23 free fermions in a floor plan of five rectangles

· A B C
D E · ·

The lettered columns are 1, 3, 1 and 1 wide, and the rows, from the top, 3 and 2 high. Spinless fermions fill the lowest 23 levels λₙ of the continuum −∇² in their union, which has hard walls. Bound each level and the total energy. Is Weyl's two-term formula a bound?

Bounds are rounded outwards (lower ones down, upper ones up). Gaps and percentages come from the printed numbers.

With area 23, the Li–Yau bound on the sum is 2π×23²/23 ≥ 144.5. Cutting the region into rectangles, and freeing each side that isn't entirely wall, lowers every level. A rectangle's levels are π² times the sum of (half-waves/length)² along x and y:

piece | size | hard on | levels/π²
ABC | 5×3 | left, right, top | (1/5)² + (1/6)² = 61/900; (2/5)² + (1/6)² = 169/900; (1/5)² + (1/2)² = 29/100; (3/5)² + (1/6)² = 349/900; (2/5)² + (1/2)² = 41/100; (3/5)² + (1/2)² = 61/100; (4/5)² + (1/6)² = 601/900; (1/5)² + (5/6)² = 661/900; (2/5)² + (5/6)² = 769/900; (4/5)² + (1/2)² = 89/100; 1 + (1/6)² = 37/36; (3/5)² + (5/6)² = 949/900; 1 + (1/2)² = 5/4; (4/5)² + (5/6)² = 1201/900; (1/5)² + (7/6)² = 1261/900; (6/5)² + (1/6)² = 1321/900; too high: (2/5)² + (7/6)² = 1369/900
DE | 4×2 | left, right, bottom | (1/4)² + (1/4)² = 1/8; (1/2)² + (1/4)² = 5/16; (1/4)² + (3/4)² = 5/8; (3/4)² + (1/4)² = 5/8; (1/2)² + (3/4)² = 13/16; 1 + (1/4)² = 17/16; (3/4)² + (3/4)² = 9/8; too high: 1 + (3/4)² = 25/16

Hard partitions raise every level:

piece | size | levels/π²
ABC | 5×3 | (1/5)² + (1/3)² = 34/225; (2/5)² + (1/3)² = 61/225; (3/5)² + (1/3)² = 106/225; (1/5)² + (2/3)² = 109/225; (2/5)² + (2/3)² = 136/225; (4/5)² + (1/3)² = 169/225; (3/5)² + (2/3)² = 181/225; (1/5)² + 1 = 26/25; (4/5)² + (2/3)² = 244/225; 1 + (1/3)² = 10/9; (2/5)² + 1 = 29/25; (3/5)² + 1 = 34/25; 1 + (2/3)² = 13/9; (6/5)² + (1/3)² = 349/225; (4/5)² + 1 = 41/25; too high: (1/5)² + (4/3)² = 409/225
DE | 4×2 | (1/4)² + (1/2)² = 5/16; (1/2)² + (1/2)² = 1/2; (3/4)² + (1/2)² = 13/16; (1/4)² + 1 = 17/16; (1/2)² + 1 = 5/4; 1 + (1/2)² = 5/4; (3/4)² + 1 = 25/16; (5/4)² + (1/2)² = 29/16; too high: 1 + 1 = 2

Crouzeix–Raviart levels μₙ on triangles of diameter at most h give 1/λₙ ≤ 1/μₙ + (0.1893h)² (Liu). This proves λ₂₈ ≥ 18.8, which lets the Lehmann–Goerisch method turn 27 piecewise polynomial Ritz functions into lower bounds. Level by level, there are four lower bounds and two upper ones:

n | ≥ cut | ≥ enclosing 6×5 box | ≥ Liu | ≥ Lehmann | ≤ Ritz | ≤ partitioned
1 | 0.66 | 0.66 | 1.10 | 1.11117 | 1.11118 | 1.50
2 | 1.23 | 1.49 | 1.96 | 1.97672 | 1.97673 | 2.68
3 | 1.85 | 1.85 | 2.72 | 2.73428 | 2.73429 | 3.09
4 | 2.86 | 2.67 | 3.71 | 3.74344 | 3.74345 | 4.65
5 | 3.08 | 2.86 | 4.37 | 4.39312 | 4.39313 | 4.79
6 | 3.82 | 3.82 | 4.71 | 4.74434 | 4.74435 | 4.94
7 | 4.04 | 4.04 | 5.35 | 5.38316 | 5.38318 | 5.97
8 | 6.02 | 4.64 | 6.58 | 6.62562 | 6.62563 | 7.42
9 | 6.16 | 4.78 | 7.20 | 7.25461 | 7.25463 | 7.94
10 | 6.16 | 5.96 | 7.33 | 7.39310 | 7.39313 | 8.02
11 | 6.59 | 6.02 | 7.89 | 7.95665 | 7.95666 | 10.27
12 | 7.24 | 6.59 | 9.14 | 9.24524 | 9.24529 | 10.49
13 | 8.01 | 7.24 | 9.89 | 10.01206 | 10.01211 | 10.71
14 | 8.43 | 7.41 | 10.57 | 10.69587 | 10.69591 | 10.97
15 | 8.78 | 7.93 | 10.89 | 11.01504 | 11.01509 | 11.45
16 | 10.14 | 8.43 | 10.99 | 11.12384 | 11.12390 | 12.34
17 | 10.40 | 8.78 | 11.52 | 11.65768 | 11.65774 | 12.34
18 | 10.48 | 10.14 | 12.44 | 12.60004 | 12.60021 | 13.43
19 | 11.10 | 10.26 | 13.47 | 13.64480 | 13.64499 | 14.26
20 | 12.33 | 10.40 | 14.07 | 14.27017 | 14.27055 | 15.31
21 | 13.17 | 10.70 | 14.88 | 15.12513 | 15.12552 | 15.43
22 | 13.82 | 10.96 | 14.98 | 15.21511 | 15.21555 | 16.19
23 | 14.48 | 11.44 | 15.04 | 15.26606 | 15.26678 | 17.89

Below, bracketing sums the cut and partitioned columns, and the finer Liu row and the last row sum theirs. The other rows are separate runs. Rows with a polynomial degree use Lehmann–Goerisch and Ritz, on meshes that are plain or graded towards the re-entrant corners. Liu's totals are compared with the last upper bound.

method | size | total ≥ | total ≤ | gap/upper | time
bracketing | 2 and 2 pieces | 170 | 223 | 24% | –
Liu, h = 0.56 | 562 edges | 172.9 | – | 15% | 0.1 s
Liu, h = 0.14 | 9304 edges | 200.8 | – | 1.2% | 2.9 s
degree 2 | 171 functions | no bound, as Ritz value 27 is 20.33 | 213.4 | – | 20 ms
degree 3 | 403 functions | 196.2 | 203.9 | 3.8% | 70 ms
degree 3, graded | 607 functions | 197.8 | 203.7 | 2.9% | 0.1 s
degree 5, graded | 2321 functions | 203.1872 | 203.1900 | 0.0014% | 0.4 s

With perimeter 22, Weyl's (23λ − 22√λ)/(4π) = n − 1/2 gives 1.41, 2.26, 3.03, 3.77, 4.48, 5.18, 5.87, 6.54, 7.21, 7.87, 8.53, 9.18, 9.83, 10.5, 11.1, 11.7, 12.4, 13.0, 13.6, 14.3, 14.9, 15.5, 16.1. It is over 0.6% too high for n = 1, 2, 3, 4, 5, 6, 7, 10, 11, 15, 16, 17, 18, 22 and 23 and over 0.6% too low for n = 8, 9, 12, 13, 14 and 21, so it bounds the levels from neither side. Its total is 208.